Building Bazley's bound for ¹Σ⁺, ³Σ⁺ and ³Π in Li₂H⁵⁺ (line, R = 0.6 bohr)

Two electrons move in the continuum around fixed nuclei: Li(1), Li(2) and H lie on a line in that order, with spacing R, where R = 0.6. In atomic units Ĥ = h₁ + h₂ + 1/r₁₂, with h = −∇²/2 − 3/r_Li(1) − 3/r_Li(2) − 1/r_H. Energies omit the nuclear repulsion, 3/0.6 + 9/0.6 + 3/1.2 = 22.5. The point group is C∞v, of whose rotations about the z axis only multiples of 45° are used to sort the states. In each of the sectors ¹Σ⁺ (totally symmetric), ³Σ⁺ and ³Π (transforming like x), the levels are E₀ ≤ E₁ ≤ …, with each multiplet counted once. Which configurations carry the lower bound on E₀?

Bounds are rounded outwards (lower ones down, upper ones up). Gaps and percentages come from the printed numbers.

The states of h below −1.97 are counted by the eigenvalues above 1 of its Birman–Schwinger kernel. Expanding that in 1518 Sturmians, with a bound on the rest, shows that eigenvalue number 15 is at most 0.935, so there are only 14: 6×σ + 3×π + δ. Gaussian orbitals |i⟩ approximate those, and 3×σ + 2×π more, marked °, allow for correlation. Bounds on their residuals prove h ≥ Σ eᵢ|i⟩⟨i| − 1.97(1 − P), where P projects on all 21. These are the main ones used below, with their radius about the centre of charge, their mean inverse distance from each kind of centre (which shows where they sit) and their e:

orbital | √⟨r²⟩ | ⟨1/r_Li(1)⟩ | ⟨1/r_Li(2)⟩ | ⟨1/r_H⟩ | e
1σ | 0.495 | 2.51 | 2.90 | 1.27 | −11.616
2σ | 0.730 | 2.30 | 2.03 | 1.49 | −7.273
1π | 0.996 | 1.20 | 1.28 | 0.94 | −4.843
3σ | 1.31 | 0.95 | 1.25 | 1.09 | −4.258
4σ | 1.5 | 1.03 | 0.90 | 1.06 | −3.184
5σ | 1.8 | 0.82 | 0.79 | 0.69 | −2.839
2π | 1.6 | 0.79 | 0.78 | 0.78 | −2.762
3π | 2.2 | 0.61 | 0.64 | 0.53 | −2.339
6σ | 2.6 | 0.51 | 0.61 | 0.54 | −2.117
4π° | 1.3 | 1.50 | 1.35 | 1.03 | −0.863
8σ° | 1.2 | 2.10 | 2.00 | 1.03 | −0.596
5π° | 1.5 | 1.32 | 1.63 | 0.93 | −0.501
9σ° | 1.4 | 1.30 | 3.08 | 1.25 | −0.009

Without repulsion a configuration has its bare energy, the sum of its e. A state with an electron outside P is only known to lie above −11.616 − 1.97 = −13.586, a ceiling on every bound from these orbitals. Bazley's projection restores part of the repulsion: by Cauchy–Schwarz, 1/r₁₂ is at least the operator that is (Q r₁₂ Q)⁻¹ on a set Q of configurations and 0 elsewhere, so that replacement lowers every level. A bound is set either by an eigenvalue of the matrix inside Q or by something left outside. Q starts from the lowest configuration. Each later step adds the lowest one outside if that holds the bound down, and otherwise the one that gains most at that step. The first few give a certificate: with their bare energies D on a diagonal and a rounded matrix M ≥ Q r₁₂ Q, completing squares in D + M⁻¹ − x leaves as many negative ones as there are eigenvalues below x. That is done with the exact M⁻¹ and shown rounded, without terms under 0.0005, and rounding M and x can leave it a little below the table's row for the same configurations. The conclusions use each table's last row, and not these short certificates.

¹Σ⁺ has 9·10/2 (σ⊗σ) + 5·6/2 (π⊗π) + 1·2/2 (δ⊗δ) = 61 configurations. From above, 256 correlated Gaussians give −21.2442, which leaves 1.9878 to recover from bare (1σ)².

added to Q | its bare energy | bound set by | E₀ ≥ | recovered
(1σ)² | −11.616 − 11.616 = −23.232 | Q's matrix | −21.646 | 79.8%
1σ 3σ | −11.616 − 4.258 = −15.874 | Q's matrix | −21.591 | 82.6%
(2σ)² | −7.273 − 7.273 = −14.546 | Q's matrix | −21.553 | 84.5%
1σ 9σ° | −11.616 − 0.009 = −11.625 | Q's matrix | −21.525 | 85.9%
1σ 6σ | −11.616 − 2.117 = −13.733 | Q's matrix | −21.493 | 87.5%
1σ 8σ° | −11.616 − 0.596 = −12.212 | Q's matrix | −21.485 | 87.9%
2σ 8σ° | −7.273 − 0.596 = −7.869 | Q's matrix | −21.477 | 88.3%
all 61 |  | Q's matrix | −21.374 | 93.5%

For the first three, with x = −21.555:

rows of M | rows of M⁻¹, to four decimals | diagonal of D + M⁻¹ − x
0.631  −0.175  −0.138 | 1.6905  0.2061  0.2222 | 0.0135
−0.175  1.288  0.137 | 0.2061  0.8140  −0.0900 | 6.4950
−0.138  0.137  0.923 | 0.2222  −0.0900  1.1300 | 8.1390

The quadratic form is about 8.139(v₃ + 0.027v₁ − 0.011v₂)² + 6.494(v₂ + 0.032v₁)² + 0.0008v₁². Outside Q nothing is below 1σ 2σ at −18.889, so E₀ ≥ −21.555, against the table's −21.553.

³Σ⁺ has 9·8/2 (σ⊗σ) + 5·4/2 (π⊗π) = 46 configurations. From above, 256 correlated Gaussians give −17.6778, which leaves 1.2112 to recover from bare 1σ 2σ.

added to Q | its bare energy | bound set by | E₀ ≥ | recovered
1σ 2σ | −11.616 − 7.273 = −18.889 | Q's matrix | −17.822 | 88.1%
2σ 3σ | −7.273 − 4.258 = −11.531 | Q's matrix | −17.795 | 90.3%
1σ 8σ° | −11.616 − 0.596 = −12.212 | Q's matrix | −17.787 | 91.0%
1σ 5σ | −11.616 − 2.839 = −14.455 | Q's matrix | −17.775 | 92.0%
1σ 4σ | −11.616 − 3.184 = −14.800 | Q's matrix | −17.769 | 92.5%
2σ 8σ° | −7.273 − 0.596 = −7.869 | Q's matrix | −17.762 | 93.0%
2σ 6σ | −7.273 − 2.117 = −9.390 | Q's matrix | −17.756 | 93.5%
all 46 |  | Q's matrix | −17.704 | 97.8%

For the first three, with x = −17.79:

rows of M | rows of M⁻¹, to four decimals | diagonal of D + M⁻¹ − x
0.939  −0.196  −0.096 | 1.1042  0.1434  0.0912 | 0.0052
−0.196  1.479  0.047 | 0.1434  0.6957  −0.0174 | 6.9547
−0.096  0.047  1.088 | 0.0912  −0.0174  0.9279 | 6.5059

The quadratic form is about 6.955(v₂ + 0.021v₁ − 0.003v₃)² + 6.506(v₃ + 0.014v₁)² + 0.0010v₁². Outside Q nothing is below 1σ 3σ at −15.874, so E₀ ≥ −17.79, against the table's −17.787.

³Π has 9·5 (σ⊗π) + 5·1 (π⊗δ) = 50 configurations. From above, 256 correlated Gaussians give −15.4098, which leaves 1.0492 to recover from bare 1σ 1π.

added to Q | its bare energy | bound set by | E₀ ≥ | recovered
1σ 1π | −11.616 − 4.843 = −16.459 | Q's matrix | −15.535 | 88.1%
1σ 3π | −11.616 − 2.339 = −13.955 | Q's matrix | −15.513 | 90.2%
1σ 5π° | −11.616 − 0.501 = −12.117 | Q's matrix | −15.488 | 92.5%
1π 3σ | −4.843 − 4.258 = −9.101 | Q's matrix | −15.476 | 93.7%
2σ 2π | −7.273 − 2.762 = −10.035 | Q's matrix | −15.472 | 94.1%
2σ 4π° | −7.273 − 0.863 = −8.136 | Q's matrix | −15.466 | 94.6%
1π 9σ° | −4.843 − 0.009 = −4.852 | Q's matrix | −15.463 | 94.9%
all 50 |  | Q's matrix | −15.435 | 97.6%

For the first three, with x = −15.489:

rows of M | rows of M⁻¹, to four decimals | diagonal of D + M⁻¹ − x
1.082  −0.264  −0.148 | 0.9915  0.1705  0.1879 | 0.0215
−0.264  2.144  −0.552 | 0.1705  0.5539  0.2582 | 2.0879
−0.148  −0.552  1.282 | 0.1879  0.2582  0.9129 | 4.2849

The quadratic form is about 4.285(v₃ + 0.044v₁ + 0.060v₂)² + 2.072(v₂ + 0.077v₁)² + 0.0010v₁². Outside Q nothing is below 1σ 2π at −14.378, so E₀ ≥ −15.489, against the table's −15.488.

Taking out of the full Q every configuration with an orbital of one symmetry lowers the bounds by:

orbitals | ¹Σ⁺ | ³Σ⁺ | ³Π
σ | 1.858 (to bare (1σ)²) | 1.185 (to bare 1σ 2σ) | 1.024 (to bare 1σ 1π)
π | 0.049 | 0.010 | 1.024 (to bare 1σ 1π)
δ | under 0.001 | unused | 0.004

The full bounds took 15 s. In the vector that attains each (uncertified), the slack comes from the projected repulsion and from replacing h by e. Those two parts reach from the unrounded bound up to that vector's own true energy, and so need not add up to the gap to the Gaussians' upper bound. That gap is also given relative to the ionization energy (the ion's ground energy, from a separate trial function, less this level's upper bound: −11.615 + 21.244 = 9.629 for ¹Σ⁺, −11.615 + 17.677 = 6.062 for ³Σ⁺, −11.615 + 15.409 = 3.794 for ³Π).

sector | leading weights | true − projected repulsion | ⟨h₁ + h₂⟩ − bare | gap
¹Σ⁺ | (1σ)² 0.993, 1σ 3σ 0.0029, (2σ)² 0.0015 | 1.9383 − 1.8010 = 0.1373 | 0.0055 | 0.1298 (1.3%)
³Σ⁺ | 1σ 2σ 0.996, 2σ 3σ 0.00078, 1σ 4σ 0.00075 | 1.1855 − 1.1628 = 0.0227 | 0.0058 | 0.0262 (0.43%)
³Π | 1σ 1π 0.990, 1σ 3π 0.0071, 1σ 5π° 0.0018 | 1.0155 − 0.9910 = 0.0245 | 0.0060 | 0.0252 (0.66%)